Weighted cluster bounds for the t–J model on the tetragonal lattice at n = 1/3

Spin-½ electrons move on an infinite three-dimensional lattice, and the operators c are projected so that no site is doubly occupied. The bond vectors, in the lattice basis, are of two types:
  α (in the layers): (1,0,0), (0,1,0), with t = 1, J = 1
  β (between layers): (0,0,1), with t = 0.3, J = 0.09
Each site has six bonds.

  H = Σ_bonds [−t T_ij + J(S_i·S_j − (1/4) n_i n_j)],

with T_ij = Σ_σ (c†_iσ c_jσ + h.c.), n_i = n_i↑ + n_i↓ and S_i the spin at i. There are n = 1/3 electrons per site, and e is the ground-state energy per site. How well do clusters of 2 to 10 sites bound e from below?

Bounds are rounded outwards (lower ones down, upper ones up), and levels are rounded down unless marked “about”. Unless stated otherwise, gaps and percentages come from the printed numbers.

Single bonds. Sharing each site's terms equally among its bonds writes H − μ Σ n_i, with μ = −2, as a sum of two-site operators h.
  α, 2 per cell: h = −T_12 + S_1·S_2 − 0.25 n_1 n_2 + (1/3)(n_1 + n_2). With N = 0 to 2 electrons the lowest levels are 0, −2/3 and −1/3.
  β, 1 per cell: h = −0.3 T_12 + 0.09 S_1·S_2 − 0.0225 n_1 n_2 + (1/3)(n_1 + n_2). The levels are 0, 1/30 and 0.5766.
A cell has ⟨Σ n_i⟩ = 1/3, so e ≥ 2 × (−0.6667) + 0 − 2 × 1/3 ≥ −2.0001.

Upper bounds come from trial states. Uncorrelated sites, filled at random, have energy −209/3600. A Fermi sea with one fixed spin direction on each site (a net spin of 0.17 per site) gives e ≤ −0.7629. Separate rods holding 5/9 of the bonds, in matrix-product states of bond dimension 120, give e ≤ −0.8329. A gap is the distance from a lower bound to −0.8329, relative to the energy −209/3600 + 0.8329 ≈ 0.7748 gained over the uncorrelated sites.

Anderson's clusters. Averaging a ground state over the lattice's symmetries keeps its energy and gives equivalent terms equal means. So if a cluster operator h has the same total coefficient, for each type of term, as one cell of H − μ Σ n_i, then e − (1/3)μ = ⟨h⟩, which is at least the lowest level λ of h over all sectors of particle number and Sᶻ. Each bound has its own best μ, and a cluster's means refer to a mixture of the lowest states of h with the right density. The table gives the lower bound on e when each total is shared equally, and when the shares are optimized. Sites are named by position, so 100 is the site at (1,0,0).
row | sites | shape | bonds | largest sector | equal weights | optimized | gap | seconds
(a) | 000 001 010 | path | 1α 1β | 6 | −2.0224 | −1.5334 | 90% | <0.1
(b) | 000 001 010 011 | 4-ring | 2α 2β | 12 | −1.4550 | −1.4550 | 80% | <0.1
(c) | 000 001 010 100 | star | 2α 1β | 12 | −1.6499 | −1.4223 | 76% | <0.1
(d) | 000 001 010 100 110 | 4-ring, one dangling site | 4α 1β | 30 | −1.5012 | −1.3802 | 71% | <0.1
(e) | 001 010 011 021 111 | star | 3α 1β | 30 | −1.5751 | −1.3737 | 70% | <0.1
(f) | 000 001 010 011 100 110 | two 4-rings | 5α 2β | 90 | −1.4334 | −1.3758 | 70% | 0.3
(g) | 011 101 110 111 121 211 | star | 4α 1β | 90 | −1.5622 | −1.3661 | 69% | 0.1
(h) | 001 010 011 021 101 111 121 | two 4-rings, one dangling site | 7α 1β | 210 | −1.3637 | −1.2886 | 59% | 0.4
(i) | 011 101 110 111 112 121 211 | star | 4α 2β | 210 | −1.5318 | −1.3178 | 63% | 0.2
(j) | 000 001 010 011 100 101 110 111 | six 4-rings | 8α 4β | 560 | −1.2950 | −1.2950 | 60% | 0.2
(k) | 011 021 101 110 111 112 121 211 | 4-ring, four dangling sites | 6α 2β | 560 | −1.4515 | −1.2483 | 54% | 0.7
(l) | 001 011 021 101 110 111 121 201 211 | three 4-rings, one dangling site | 10α 1β | 1680 | −1.2900 | −1.1909 | 46% | 2
(m) | 001 011 021 101 110 111 112 121 211 | two 4-rings, three dangling sites | 8α 2β | 1680 | −1.3600 | −1.1944 | 47% | 3
(n) | 001 011 021 101 110 111 121 201 211 221 | four 4-rings, one dangling site | 12α 1β | 4200 | −1.2206 | −1.1584 | 42% | 3
(o) | 001 010 011 021 101 110 111 112 121 211 | three 4-rings, two dangling sites | 9α 3β | 4200 | −1.3089 | −1.1691 | 43% | 7
With equal weights (d), (e), (g), (i), (k), (m) and (o) each lose to some smaller cluster. Optimized, (l) with 9 sites beats every equal-weight row. At equal size, optimized (c) beats (b), (e) beats (d), (g) beats (f) and (k) beats (j) despite having fewer bonds.

Number the sites as listed, from 1. Row (a) has bonds α 13, β 12. Its optimized weights, at μ = −3.47, round to
  h = −2 T_13 − 0.3 T_12 + 2 S_1·S_3 + 0.09 S_1·S_2 − 0.5 n_1 n_3 − 0.0225 n_1 n_2 + 1.92 n_1 − 0.08 n_2 + 1.63 n_3.
With 0, 1, 2, … electrons the lowest levels are about 0.00, −0.377, −0.377, 1.45. The proved minimum gives e ≥ −0.3772 − 3.47 × 1/3 ≥ −1.5339. A separate certificate, not shown, has less rounded coefficients, and its own minimum over all particle numbers gives −1.5334.

Row (e) has bonds α 13 34 35, β 23. Its optimized weights, at μ = −3.28, round to
  h = −2(T_13 + T_34 + T_35)/3 − 0.3 T_23 + 2(S_1·S_3 + S_3·S_4 + S_3·S_5)/3 + 0.09 S_2·S_3 − 0.5(n_1 n_3 + n_3 n_4 + n_3 n_5)/3 − 0.0225 n_2 n_3 + 1.44(n_1 + n_4 + n_5)/3 + 0.16 n_2 + 1.68 n_3.
The levels are about 0.00, −0.280, −0.281, −0.01, 0.61, 1.91. The proved minimum gives e ≥ −0.2807 − 3.28 × 1/3 ≥ −1.3741. A separate certificate with less rounded coefficients gives −1.3737.

Row (g) has bonds α 14 24 45 46, β 34. Its optimized weights, at μ = −1.86, round to
  h = −2(T_14 + T_24 + T_45 + T_46)/4 − 0.3 T_34 + 2(S_1·S_4 + S_2·S_4 + S_4·S_5 + S_4·S_6)/4 + 0.09 S_3·S_4 − 0.5(n_1 n_4 + n_2 n_4 + n_4 n_5 + n_4 n_6)/4 − 0.0225 n_3 n_4 + 0.51(n_1 + n_2 + n_5 + n_6)/4 − 0.07 n_3 + 1.42 n_4.
The levels are about 0.00, −0.47, −0.746, −0.741, −0.55, −0.37, 0.57. The proved minimum gives e ≥ −0.7461 − 1.86 × 1/3 = −1.3661.

Row (l) has bonds α 12 14 23 26 37 46 48 67 69 89, β 56. In its certificate, at μ = −1.75, h is the sum over rows of the coefficient times the average of the operators.
operators | equal share | mean at equal shares (uncertified) | optimized coefficient, rounded
T_ij on α bonds, total −2:
  T_12, T_14 | 1/5 | 0.44 | −0.36
  T_23, T_48 | 1/5 | 0.60 | −0.35
  T_26, T_46 | 1/5 | 0.48 | −0.68
  T_37, T_89 | 1/5 | 0.59 | −0.11
  T_67, T_69 | 1/5 | 0.42 | −0.5
S_i·S_j on α bonds, total 2:
  S_1·S_2, S_1·S_4 | 1/5 | −0.01 | 0.26
  S_2·S_3, S_4·S_8 | 1/5 | −0.03 | 0.51
  S_2·S_6, S_4·S_6 | 1/5 | −0.09 | 0.59
  S_3·S_7, S_8·S_9 | 1/5 | −0.02 | 0.14
  S_6·S_7, S_6·S_9 | 1/5 | −0.04 | 0.5
n_i n_j on α bonds, total −0.5:
  n_1 n_2, n_1 n_4 | 1/5 | 0.04 | −0.19
  n_2 n_3, n_4 n_8 | 1/5 | 0.07 | −0.13
  n_2 n_6, n_4 n_6 | 1/5 | 0.16 | −0.08
  n_3 n_7, n_8 n_9 | 1/5 | 0.03 | −0.1
  n_6 n_7, n_6 n_9 | 1/5 | 0.11 | 0
n_i, total 1.75:
  n_1 | 1/9 | 0.21 | 0.13
  n_2, n_4 | 2/9 | 0.39 | 0.6
  n_3, n_8 | 2/9 | 0.38 | 0.25
  n_5 | 1/9 | 0.15 | 0.01
  n_6 | 1/9 | 0.50 | 0.67
  n_7, n_9 | 2/9 | 0.30 | 0.09
The terms that leave no choice add −0.3 T_56 + 0.09 S_5·S_6 − 0.0225 n_5 n_6.
The levels are about 0.00, −0.38, −0.608, −0.610, −0.609, −0.588, −0.55, −0.44, −0.23, 0.41. The proved minimum gives e ≥ −0.6101 − 1.75 × 1/3 ≥ −1.1935. A separate certificate with less rounded coefficients gives −1.1909. Equal weights let ⟨n_6⟩ exceed ⟨n_5⟩ by 0.35, and the optimum brings both to about 0.33.

Reweighting (l) gains 0.0991, or 22% of its gap at equal weights. By the unrounded bounds of separate runs, reweighting only n_i gives 58% of that gain, only n_i n_j gives 41%, only T_ij gives 29% and only S_i·S_j gives 27%. Reweighting all but n_i gives 62%, all but n_i n_j gives over 99%, all but T_ij gives 88% and all but S_i·S_j gives 98%.

The gap 0.3580 of (l) splits among the terms of H by the difference of their uncertified means:
term | coefficient per site | mean in the bound | in the best trial state | part of the gap
T_ij on α bonds | −2 | 0.4598 | 0.3694 | 0.181
T_ij on β bonds | −0.3 | 0.5193 | 0.0000 | 0.156
S_i·S_j on α bonds | 2 | −0.0367 | −0.0252 | 0.023
Three smaller terms, not listed, make up −0.002.

Result: −1.1584 ≤ e ≤ −0.8329, a gap of 42%. The lower bound comes from row (n), by a separate certificate that is not shown. The best mean-field energy found, −0.7629, is too high by 0.0700 to 0.3955.